A sum of squares for the XY model in a field on a star with four arms

Each site has a spin ½ with Pauli matrices X, Y, Z, and a string is a product of these. Enclose the lowest eigenvalue E₀ of
  (a) H = −2X₁X₂ − 2X₁X₃ − 2X₁X₄ − 2X₁X₅ − Y₁Y₂ − Y₁Y₃ − Y₁Y₄ − Y₁Y₅ − 3Z₁ − 2Z₂ − 2Z₃ − 2Z₄ − 2Z₅
  (b) H = −3X₁X₂ − 3X₁X₃ − 3X₁X₄ − 3X₁X₅ − 3Y₁Y₂ − 3Y₁Y₃ − 3Y₁Y₄ − 3Y₁Y₅ − Z₁ − 3Z₂ − 3Z₃ − 3Z₄ − 3Z₅

Bounds are rounded outwards (lower ones down, upper ones up). Unless stated otherwise, percentages come from the rounded numbers as printed.

(a) Giving each term its own lowest eigenvalue, E₀ ≥ −23. The aim is to write the energy as a constant plus squares A†A, whose means cannot be negative. H is unchanged by the site permutations (2 3 4 5) and (2 3). Average the ground state over the group that these generate, and write ≃ between operators that then have equal means. Then H ≃ −8X₁X₂ − 4Y₁Y₂ − 3Z₁ − 8Z₂. In A†A, two strings with real coefficients leave a cross term only if they commute, and a relative factor i reverses that. Take
  A₁ = 3Y₁Y₂ − 3Y₁Y₅ + 6Z₁ − 7iY₁X₂ + iX₁Y₃ + iX₁Y₄ + 2iX₁Y₅ − 3iZ₁X₂Y₅ − Y₃Y₄
    A₁†A₁ = 119 − 18Y₂Y₅ − 42Z₂ + 6Z₁Y₂Y₃ + 6Z₁Y₂Y₄ + 12Z₁Y₂Y₅ − 6Y₁Y₂Y₃Y₄ − 6Z₁Y₃Y₅ − 6Z₁Y₄Y₅ − 12Z₁ − 102X₁X₂ + 6Y₁Y₃Y₄Y₅ − 12Y₁Y₃ − 12Y₁Y₄ − 24Y₁Y₅ − 12Z₁Y₃Y₄ + 2Y₃Y₄ + 4Y₃Y₅ + 4Y₄Y₅ ≃ 119 − 8Y₂Y₃ − 42Z₂ − 12Z₁ − 102X₁X₂ − 48Y₁Y₂
  A₂ = 9X₁ − 7X₄ + 4Z₁X₄ − 8X₁Z₄
    A₂² = 210 − 126X₁X₄ − 144Z₄ − 56Z₁ − 64Y₁Y₄ ≃ 210 − 126X₁X₂ − 144Z₂ − 56Z₁ − 64Y₁Y₂
Let W = A₁†A₁ + 3A₂², and compare it with the energy term by term:
operator | coefficient in W | in 60H
X₁X₂ | −102 + 3·(−126) = −480 | −480
Y₁Y₂ | −48 + 3·(−64) = −240 | −240
Z₁ | −12 + 3·(−56) = −180 | −180
Z₂ | −42 + 3·(−144) = −474 | −480
Y₂Y₃ | −8 | 0
1 | 119 + 3·210 = 749 | 0
So 60H ≃ W − 749 − 6Z₂ + 8Y₂Y₃. As ⟨W⟩ ≥ 0 and no string's mean exceeds 1 in size, E₀ ≥ (−749 − 6 − 8)/60 = −763/60 ≥ −12.7167.

For an upper bound, take these blocks side by side (unnormalized, with Z = 1 on ↑):
  5|↑↑⟩ + 2|↑↓⟩ + 3|↓↑⟩ + |↓↓⟩ on sites 1 and 4, with ⟨X₁⟩ = 34/39, ⟨Y₁⟩ = 0, ⟨Z₁⟩ = 19/39, ⟨Z₄⟩ = 29/39, ⟨X₁X₄⟩ = 22/39, ⟨Y₁Y₄⟩ = 2/39
  3|↑⟩ + |↓⟩ on site 2, with ⟨X₂⟩ = 3/5, ⟨Y₂⟩ = 0, ⟨Z₂⟩ = 4/5
  3|↑⟩ + |↓⟩ on site 3, with ⟨X₃⟩ = 3/5, ⟨Y₃⟩ = 0, ⟨Z₃⟩ = 4/5
  3|↑⟩ + |↓⟩ on site 5, with ⟨X₅⟩ = 3/5, ⟨Y₅⟩ = 0, ⟨Z₅⟩ = 4/5
A term's mean is the product of its parts' means in the blocks. This gives ⟨H⟩ = −2·(34/39)·(3/5) − 2·(34/39)·(3/5) − 2·(22/39) − 2·(34/39)·(3/5) − 2/39 − 3·(19/39) − 2·(4/5) − 2·(4/5) − 2·(29/39) − 2·(4/5) = −181/15 ≤ −12.0666.

Hence −12.7167 ≤ E₀ ≤ −12.0666, a gap of 5.4% of the trial energy's depth below the spectrum's mean (at 0). Numerically (uncertified) E₀ ≈ −12.3971, so the upper bound has 51% of the slack. Of the unrounded lower bound's slack in the ground state, in shares rounded to add up, the squares in turn hold 29%, 12%, and the leftover terms 59%.

(b) Term by term, E₀ ≥ −37. Average as before. Then H ≃ −12X₁X₂ − 12Y₁Y₂ − Z₁ − 12Z₂. Take
  A₁ = 2 − Z₂ − Z₄ − X₂X₄ − Y₂Y₄
    A₁² = 8 − 4Z₂ − 4Z₄ − 4X₂X₄ − 4Y₂Y₄ ≃ 8 − 8Z₂ − 4X₂X₃ − 4Y₂Y₃
  A₂ = 4Y₁ − Y₂ − Y₃ − Y₄ − Y₅ + iZ₁X₂ + iZ₁X₃ + iX₁Z₃ + iZ₁X₄ + iZ₁X₅
    A₂†A₂ = 25 − 8Y₁Y₂ − 6Y₁Y₃ − 8Y₁Y₄ − 8Y₁Y₅ − 8X₁X₂ − 6X₁X₃ + 6Z₁Z₃ − 8X₁X₄ − 8X₁X₅ + 2Y₂Y₃ + 2Y₂Y₄ + 2Y₂Y₅ − 2Z₁Z₂ + 2Y₃Y₄ + 2Y₃Y₅ + 2Y₄Y₅ − 2Z₁Z₄ − 2Z₁Z₅ + 2X₂X₃ + 2X₂X₄ + 2X₂X₅ + 2X₃X₄ + 2X₃X₅ + 2X₄X₅ ≃ 25 − 30Y₁Y₂ − 30X₁X₂ + 12Y₂Y₃ + 12X₂X₃
  A₃ = 2X₁ − X₄ + Z₁X₄ − 2X₁Z₄
    A₃² = 10 − 4X₁X₄ − 8Z₄ − 2Z₁ − 4Y₁Y₄ ≃ 10 − 4X₁X₂ − 8Z₂ − 2Z₁ − 4Y₁Y₂
Let W = 6A₁² + 2A₂†A₂ + 3A₃²:
operator | in W | in 6H
X₁X₂ | 2·(−30) + 3·(−4) = −72 | −72
Y₁Y₂ | 2·(−30) + 3·(−4) = −72 | −72
Z₁ | 3·(−2) = −6 | −6
Z₂ | 6·(−8) + 3·(−8) = −72 | −72
X₂X₃ | 6·(−4) + 2·12 = 0 | 0
Y₂Y₃ | 6·(−4) + 2·12 = 0 | 0
1 | 6·8 + 2·25 + 3·10 = 128 | 0
So 6H ≃ W − 128. As ⟨W⟩ ≥ 0, E₀ ≥ −64/3 ≥ −21.3334.

For an upper bound, start from the state with X₁X₂ = Y₁Y₂ = Z₃ = Z₄ = Z₅ = 1. With c = cos θ and s = sin θ, U = exp(iθG/2) has U†PU = cP + i·sPG if P anticommutes with G. Apply U in turn for
  G = X₁Y₃, c₁ = 15/17, s₁ = −8/17
  G = Z₁X₂Y₃, c₂ = 4/5, s₂ = −3/5
  G = Y₁X₄, c₃ = 12/13, s₃ = 5/13
  G = Z₁Y₂X₄, c₄ = 12/13, s₄ = 5/13
Only products of the fixed strings have nonzero means in the starting state, so ⟨X₁X₂⟩ = c₂c₃ = 48/65, ⟨X₁X₃⟩ = −s₁c₃c₄ = 1152/2873, ⟨X₁X₄⟩ = c₁s₄ = 75/221, ⟨X₁X₅⟩ = ⟨Y₁Y₅⟩ = ⟨Z₁⟩ = 0, ⟨Y₁Y₂⟩ = c₁c₄ = 180/221, ⟨Y₁Y₃⟩ = −s₂c₄ − s₁c₂s₃s₄ = 8756/14365, ⟨Y₁Y₄⟩ = s₃ = 5/13, ⟨Z₂⟩ = s₁s₂c₄ + c₂s₃s₄ = 5444/14365, ⟨Z₃⟩ = c₁c₂ = 12/17, ⟨Z₄⟩ = c₃c₄ = 144/169, ⟨Z₅⟩ = 1. This gives ⟨H⟩ = −3·(48/65) − 3·(1152/2873) − 3·(75/221) − 3·(180/221) − 3·(8756/14365) − 3·(5/13) − 3·(5444/14365) − 3·(12/17) − 3·(144/169) − 3 ≤ −18.6730.

Hence −21.3334 ≤ E₀ ≤ −18.6730, a gap of 14% of the trial energy's depth below the spectrum's mean (at 0). Numerically E₀ ≈ −21.1655, so the upper bound has 94% of the slack. The squares hold 0%, 84%, 16%.